The saturation field of a spin-½ Heisenberg strip with four sites, one triangle and two squares per cell

Each cell n ∈ ℤ has spins aₙ, bₙ, cₙ and dₙ of length ½ (ħ = 1), and

H = H₀ − h Sᶻ_total, with H₀ = Σₙ [aₙ·bₙ + cₙ·aₙ₊₁ + 2 (aₙ·cₙ + bₙ·aₙ₊₁ + cₙ·bₙ₊₁) + bₙ·dₙ + dₙ·cₙ₊₁].

Bracket h_sat, the least h at which the polarized state is a ground state.

Upper bounds are rounded up.

The polarized state has ⟨H₀⟩ = 4 × 1/4 + 3 × 2 × 1/4 = 2.5 per cell. A magnon (one spin lowered by a step) of momentum k costs an eigenvalue of h + T, where the Hermitian matrix T has

T_aa = −3, T_bb = −3, T_cc = −3, T_dd = −1, T_ab = 0.5 + e^(−ik), T_ac = 1 + 0.5 e^(−ik), T_ad = 0, T_bc = e^(−ik), T_bd = 0.5, T_cd = 0.5 e^(−ik).

With u = cos k, det(h + T) = h⁴ − 10h³ − 2uh² + 32h² + 5u²h + 10uh − 39h − 7.25u² − 8u + 15.25. This is h(h − 4)(h² − 6h + 6) at k = 0 and (h − 4)(h − 2)(h² − 4h + 2) at k = π. Over all k, the largest root in h occurs at k ≈ 0.416π. Below it a magnon lowers the energy, so h_sat ≥ h₁ ≈ 5.16464.

For each spin let ν = ½ − Sᶻ and β = S⁺. Then, summing the quadratic form over sites, H = const + β†(h + T)β + V, with

V = Σₙ [ν(aₙ)ν(bₙ) + ν(cₙ)ν(aₙ₊₁) + 2 [ν(aₙ)ν(cₙ) + ν(bₙ)ν(aₙ₊₁) + ν(cₙ)ν(bₙ₊₁)] + ν(bₙ)ν(dₙ) + ν(dₙ)ν(cₙ₊₁)].

Every part is nonnegative at h₁, so h_sat = h₁ exactly.

For comparison, H is the sum of the translates of

K = a₂·b₂ + c₁·a₂ + 2 (a₂·c₂ + b₁·a₂ + c₁·b₂) + b₁·d₁ + d₁·c₂ − h[aᶻ₂ + (1/2) (bᶻ₁ + bᶻ₂ + cᶻ₁ + cᶻ₂) + dᶻ₁],

whose polarized state lies below all its states with 1, 2, 3 and 4 magnons beyond h ≈ 5.2361, 4.852, 4.100 and 2.397 respectively (no larger number needs more than the highest of these), so h_sat ≤ 5.237. Adding to K the best terms that cancel between translates gives 5.16465.

With coupling g on aₙ·cₙ + bₙ·aₙ₊₁ + cₙ·bₙ₊₁, the cluster a₁…d₂ confirms each h₁ as h_sat to 0.00001:

g | h₁ | reached at
−2 | 2 | k = π
0.5 | (15 + √33)/8 ≈ 2.5931 | k = 0
1 | (4 + √7)/2 ≈ 3.3229 | k ≈ 0.292π
3 | 7.1105 | k ≈ 0.446π
4 | 9.0831 | k ≈ 0.460π
6 | 13.0555 | k ≈ 0.473π